The mixture A₅B₃C in a three-dimensional trap, with Coulomb forces

Five bosons A of mass 1, three bosons B of mass 6 and one particle C of mass 2 move in ℝ³, each with p²/2m + ½mx² (ħ = ω = 1). A pair at distance r has V = 1/r for AA, V = 1.5/r for AB, V = 1/r for AC, V = 2.25/r for BB and V = 1.5/r for BC. E is the ground-state energy.

Bounds, including those on the pairs' levels, are rounded outwards (lower ones down, upper ones up). The gap and its percentage come from the printed numbers.

The total mass is 5 + 18 + 2 = 25. Post's identity makes H − 3/2 a sum of pair terms ½wp² + ½kr² + V, with k = mm′/25 and w = (m + m′)²/(25mm′). Bazley's projection certifies their levels.
pair | number | k | w | √(wk) | first order | level ≥
AA | 10 | 1/25 | 4/25 | 0.08000 | 0.1200 + 0.7979 | 0.5842
AB | 15 | 6/25 | 49/150 | 0.2800 | 0.4200 + 1.5670 | 1.4743
AC | 5 | 2/25 | 9/50 | 0.1200 | 0.1800 + 0.9213 | 0.7537
BB | 3 | 36/25 | 4/25 | 0.4800 | 0.7200 + 4.3974 | 3.3365
BC | 3 | 12/25 | 16/75 | 0.3200 | 0.4800 + 2.0730 | 1.8267
So E ≥ 1.5 + 10 × 0.5842 + 15 × 1.4743 + 5 × 0.7537 + 3 × 3.3365 + 3 × 1.8267 = 48.7146.

The internal kinetic energy of A₅ and B₃ can be reshared, since any normalized mix of pᵢ − P/N, pⱼ − P′/N′ and two species' relative momentum is conjugate to r, with P and P′ their total momenta. A share s from N bosons of total mass M gives like pairs w = 4s/M, and n unlike pairs √w = Σ√(s(N − 1)²/Mn) + √((M + M′)²/25MM′n). A gives 0.19 (was 1/5) to AA, 0.732 (was 18/25) to AB and 0.078 (was 2/25) to AC; B gives 0.208 (was 1/5) to AB, 0.71 (was 18/25) to BB and 0.082 (was 2/25) to BC (0.86 s to optimize).
pair | w, rounded down | √(wk) | first order | level ≥
AA | 0.19 × 4/5 ≥ 0.15200 | 0.07797 | 0.1170 + 0.8082 | 0.5823
AB | [√(0.732 × 16/75) + √(0.208 × 2/135) + √(529/33750)]² ≥ 0.33163 | 0.2821 | 0.4232 + 1.5611 | 1.4763
AC | [√(0.078 × 16/25) + √(49/1250)]² ≥ 0.17759 | 0.1192 | 0.1788 + 0.9244 | 0.7530
BB | 0.71 × 2/9 ≥ 0.15777 | 0.47664 | 0.7150 + 4.4129 | 3.3334
BC | [√(0.082 × 2/27) + √(4/27)]² ≥ 0.21421 | 0.32066 | 0.4810 + 2.0708 | 1.8273
Now E ≥ 1.5 + 10 × 0.5823 + 15 × 1.4763 + 5 × 0.7530 + 3 × 3.3334 + 3 × 1.8273 = 48.7146.

From above take exp(−½Σar²), with a = −0.00597 for AA, 0.116 for AB, 0.0147 for AC, 0.329 for BB and 0.185 for BC. A pair has ⟨r²⟩ = (3/2)R and ⟨1/r⟩ = 2/√(πR), where R is its resistance in a network of conductances a. Modes within A have stiffness −5 × 0.00597 + 3 × 0.116 + 1 × 0.0147 = 0.33285 and within B have stiffness 5 × 0.116 + 3 × 0.329 + 1 × 0.185 = 1.752. Energies are rounded up.
pair | R | (3/4)a(1/m + 1/m′) | (3/4)kR | ⟨V⟩ | all such pairs
AA | 2/0.33285 ≈ 6.009 | −0.0089 | 0.1803 | 0.4604 | 6.3180
AB | (4/5)/0.33285 + (2/3)/1.752 + 1/1.805 ≈ 3.338 | 0.1015 | 0.6009 | 0.9265 | 24.4335
AC | (4/5)/0.33285 + 1/0.49428 ≈ 4.4266 | 0.0166 | 0.2656 | 0.5364 | 4.0930
BB | 2/1.752 ≈ 1.14155 | 0.0823 | 1.2329 | 2.3763 | 11.0745
BC | (2/3)/1.752 + 1/0.625521 ≈ 1.97918 | 0.0925 | 0.7126 | 1.2032 | 6.0249
With the centre of mass, E ≤ 53.4439.

So 48.7146 ≤ E ≤ 53.4439. The gap 4.7293 is 15% of the trial state's Σ|⟨V⟩| = 31.9, and resharing gained nothing. Gaussians of the unrounded widths overshoot the reshared levels by totals of 0.7737 for AA, 1.8842 for AB, 0.3954 for AC, 1.1384 for BB and 0.5090 for BC, leaving 0.0286 for the trial state's extra kinetic energy and rounding.

Scaling every V gives:
V for AB | A's share to AB | Post | reshared | upper
0.3/r | 0.76 | 23.055 | 23.062 | 23.545
6/r | 0.724 | 109.383 | 109.384 | 127.815